Ising model on the sodalite net, with J₁, J₃, J₄ and h

The infinite sodalite net has sites (2,1,0), (1,2,0), (2,0,1), (0,2,1), (1,0,2), (0,1,2), repeated with periods (2,2,2), (2,−2,2) and (−2,2,2), with metric R² = x² + y² + z². Each site has a spin σ = ±1, and H = Σ J σᵢσⱼ − Σ h σᵢ, counting each pair once, with couplings labelled by symmetry class.

class | R² | example | pairs per site
1 | 2 | (2,1,0) to (1,2,0) | 2
3 | 6 | (1,2,0) to (2,0,1) | 4
4 | 8 | (2,1,0) to (0,1,2) | 2

Bound the ground-state energy per site, E₀, for (J₁, J₃, J₄, h) = (−6, 3, 1, 6), (3, 1, 1, 17), (3, 1, 3, 23), (−3, 1, 1, 1), (3, 1, −1, 1) and (−5, −1, 2, 2).

With spatial averages M = ⟨σ⟩ and C = ⟨σᵢσⱼ⟩, the energy per site is E = 2J₁C₁ + 4J₃C₃ + 2J₄C₄ − hM. An inequality that holds in every state of a small cluster can be averaged over all the cluster's symmetry images. That makes it a linear constraint on these moments in any configuration, periodic or not. Below, a, b, c, … are the values on a cluster's sites, in order, and brackets give the classes of their pairs. Each step adds a constraint that the last optimum violates, and minimizes E again. The steps were picked from a wider search, with the final certificate known.

For (−6, 3, 1, 6), E = −6M − 12C₁ + 12C₃ + 2C₄. Term by term, E ≥ −32 at the moments (M, C₁, C₃, C₄) = (1, 1, −1, −1).
On the pair a (1,2,0), b (2,0,1) [in class 3], L₁ = ⟨(1−a)(1−b)⟩ = 1 − 2M + C₃ ≥ 0. It was −2 at the last optimum; now linear programming gives E ≥ −26 at (0, 1, −1, −1).
On the triangle a (2,1,0), b (1,2,0), c (2,0,1) [ab, ac in class 1; bc in 3], ⟨(b+c−a)²⟩ = 3 − 4C₁ + 2C₃ ≥ 1, as the sum is odd, so L₂ = 1 − 2C₁ + C₃ ≥ 0. It was −2; now E ≥ −14 at (0, 0, −1, −1).
On (1,2,0), (2,0,1), (0,1,2) [all pairs in class 3], (a+b+c)² ≥ 1 gives L₃ = 1 + 3C₃ ≥ 0. It was −2; now E ≥ −12 at (1/3, 1/3, −1/3, −1).
On (2,1,0), (0,1,2) [in class 4], L₄ = ⟨(1−a)(1−b)⟩ = 1 − 2M + C₄ ≥ 0. It was −2/3; now E ≥ −32/3 at (1/3, 1/3, −1/3, −1/3).
The certificate is E + 32/3 = L₁ + 6L₂ + (5/3)L₃ + 2L₄, in which no term is negative. From above, a search of periodic cells suggests σ = −1 only where y ≡ 0 mod 4 (12-site cell). Per cell 8 of 24, 32 of 48 and 16 of 24 pairs are antiparallel, which matches the optimum, so E₀ = −32/3.
Relative to the ordering energy (a uniformly random configuration’s energy minus this one’s), 32/3, the gap went 200%, 144%, 31%, 13%, 0, and dropping one constraint reopens it to 13% (L₁), 75% (L₂), 31% (L₃) or 13% (L₄). For general couplings the multipliers are (h − 4J₄)/2 on L₁, −J₁ on L₂, (2J₁ + 8J₃ + 4J₄ − h)/6 on L₃ and 2J₄ on L₄. Varying h alone, the proof holds for 4 ≤ h ≤ 16. Below 4 the structure is beaten by σ = −1 only at (1,2,0), (0,2,1), (3,0,2), (0,1,2), (0,3,2), (0,2,3), with periods (4,0,0), (0,4,0), (0,0,4) (12-site cell), with moments (0, 1/3, −1/3, −1). Above 16 it is beaten by σ = +1 everywhere, with moments (1, 1, 1, 1).

For (3, 1, 1, 17), E = −17M + 6C₁ + 4C₃ + 2C₄. With L₁ to L₄, E ≥ −17 at (1, −1, 1, 1).
On (2,1,0), (1,2,0) [in class 1], L₅ = ⟨(1−a)(1−b)⟩ = 1 − 2M + C₁ ≥ 0. It was −2; now E ≥ −29/3 at (1/3, −1/3, −1/3, −1/3).
On a (2,1,0), b (1,2,0), c (2,0,1), d (0,2,1) [ab, ac, bd in 1; ad, bc in 3; cd in 4], ⟨(a+b+c+d−1)²⟩ = 5 − 8M + 6C₁ + 4C₃ + 2C₄ ≥ 1, so L₆ = 2 − 4M + 3C₁ + 2C₃ + C₄ ≥ 0. It was −4/3; now E ≥ −17/2 at (1/2, 0, 0, 0).
On a (2,1,0), b (1,2,0), c (2,0,1), d (0,2,1), e (1,0,2) [ab, ac, bd, ce in 1; ad, ae, bc, de in 3; be, cd in 4], ⟨(a+b+c+d+e−2)²⟩ = 9 − 20M + 8C₁ + 8C₃ + 4C₄ ≥ 1, so L₇ = 2 − 5M + 2C₁ + 2C₃ + C₄ ≥ 0. It was −1/2; now E ≥ −39/5 at (3/5, 1/5, 1/5, 1/5).
On the regular hexagon a (2,1,0), b (1,2,0), c (2,0,1), d (0,2,1), e (1,0,2), f (0,1,2) [ab, ac, bd, ce, df, ef in 1; ad, ae, bc, bf, cf, de in 3; af, be, cd in 4], ⟨(a+b+c+d+e+f−3)²⟩ = 15 − 36M + 12C₁ + 12C₃ + 6C₄ ≥ 1, so L₈ = 7 − 18M + 6C₁ + 6C₃ + 3C₄ ≥ 0. It was −4/5; now E ≥ −22/3 at (2/3, 1/3, 1/3, 1/3).
The certificate is E + 22/3 = (1/2)L₁ + (1/4)L₄ + (5/2)L₅ + (7/12)L₈. Take σ = −1 only at (0,2,1), with periods (2,2,2), (2,−2,2), (−2,2,2) (6-site cell). Per cell 4 of 12, 8 of 24 and 4 of 12 pairs are antiparallel, which matches the optimum, so E₀ = −22/3.
Relative to the ordering energy, 22/3, the gap went 132%, 32%, 16%, 6.4%, 0, and dropping one constraint reopens it to 2.3% (L₁), 4.5% (L₄), 28% (L₅) or 6.4% (L₈). As M = 2/3 − (1/2)L₁ − (1/4)L₄ − (1/2)L₅ + (1/12)L₈, any configuration within ε of E₀ has 2/3 − ε ≤ M ≤ 2/3 + (1/7)ε.

For (3, 1, 3, 23), E = −23M + 6C₁ + 4C₃ + 6C₄. With L₁ to L₈, E ≥ −31/3 at (1/3, −1/3, 1/3, −1/3).
The certificate is E + 31/3 = 4L₄ + (7/4)L₅ + (1/4)L₆ + (7/12)L₈. Take σ = −1 only where 2x + z ≡ 0 mod 4 (12-site cell). Per cell 16 of 24, 16 of 48 and 16 of 24 pairs are antiparallel, which matches the optimum, so E₀ = −31/3.
Relative to the ordering energy, 31/3, dropping one constraint reopens the gap to 59% (L₄), 11% (L₅) or 2.6% (L₈). Dropping just L₆ costs nothing. The simpler choice of σ = −1 only at (0,2,1), with periods (2,2,2), (2,−2,2), (−2,2,2) (6-site cell) has moments (2/3, 1/3, 1/3, 1/3), so the certificate's nonzero term is L₆ = 4/3, and it lies (1/4)·(4/3) = 1/3 above the lower bound.

For (−3, 1, 1, 1), E = −M − 6C₁ + 4C₃ + 2C₄. With L₁ to L₈, E ≥ −16/3 at (0, 1/3, −1/3, −1).
The certificate is E + 16/3 = 3L₂ + (1/3)L₃ + (1/2)L₄ + (3/2)(1 + C₄). Take σ = −1 only at (1,2,0), (0,2,1), (3,0,2), (0,1,2), (0,3,2), (0,2,3), with periods (4,0,0), (0,4,0), (0,0,4) (12-site cell). Per cell 8 of 24, 32 of 48 and 24 of 24 pairs are antiparallel, which matches the optimum, so E₀ = −16/3.
Relative to the ordering energy, 16/3, dropping one constraint reopens the gap to 75% (L₂), 7.8% (L₃) or 3.8% (L₄). For general couplings the multipliers are −J₁ on L₂, (J₁ + 4J₃)/3 on L₃, h/2 on L₄ and (4J₄ − h)/2 on (1 + C₄). Varying h alone, the proof holds for 0 ≤ h ≤ 4. Above 4 the structure is beaten by σ = −1 only where y ≡ 0 mod 4 (12-site cell), with moments (1/3, 1/3, −1/3, −1/3).

For (3, 1, −1, 1), E = −M + 6C₁ + 4C₃ − 2C₄. With L₁ to L₈, E ≥ −55/6 at (−1/6, −1, −1/3, 1).
On the sites of L₂, (a+b+c)² ≥ 1 gives L₉ = 1 + 2C₁ + C₃ ≥ 0. It was −4/3; now E ≥ −17/3 at (1/3, −1/3, −1/3, 1).
The certificate is E + 17/3 = (1/2)L₁ + (1/6)L₃ + 3L₉ + 2(1 − C₄). Take σ = −1 only where z ≡ 1 mod 2 (6-site cell). Per cell 8 of 12, 16 of 24 and 0 of 12 pairs are antiparallel, which matches the optimum, so E₀ = −17/3.
Relative to the ordering energy, 17/3, the gap went 62%, 0, and dropping one constraint reopens it to 5.9% (L₃) or 62% (L₉). Dropping just L₁ costs nothing. As M = 1/3 − (1/2)L₁ + (1/6)L₃, any configuration within ε of E₀ has 1/3 − ε ≤ M ≤ 1/3 + ε.

For (−5, −1, 2, 2), E = −2M − 10C₁ − 4C₃ + 4C₄. With L₁ to L₉, E ≥ −18 at (0, 1, 1, −1).
On (2,1,0), (2,0,1), (0,2,1) [ab in 1; ac in 3; bc in 4], (b+c−a)² ≥ 1 gives L₁₀ = 1 − C₁ − C₃ + C₄ ≥ 0. It was −2; now E ≥ −12 at (1, 1, 1, 1).
The certificate is E + 12 = L₄ + 3L₁₀ + 7(1 − C₁) + (1 − C₃). Take σ = +1 everywhere. Per cell 0 of 12, 0 of 24 and 0 of 12 pairs are antiparallel, which matches the optimum, so E₀ = −12.
Relative to the ordering energy, 12, the gap went 50%, 0, and dropping one constraint reopens it to 50% (L₁₀). Dropping just L₄ costs nothing. For general couplings the multipliers are h/2 on L₄, (4J₄ − h)/2 on L₁₀, (h − 4J₁ − 4J₄)/2 on (1 − C₁) and (h − 8J₃ − 4J₄)/2 on (1 − C₃). Varying h alone, the proof holds for 0 ≤ h ≤ 8.

The searches whose results were kept took 0.8 s.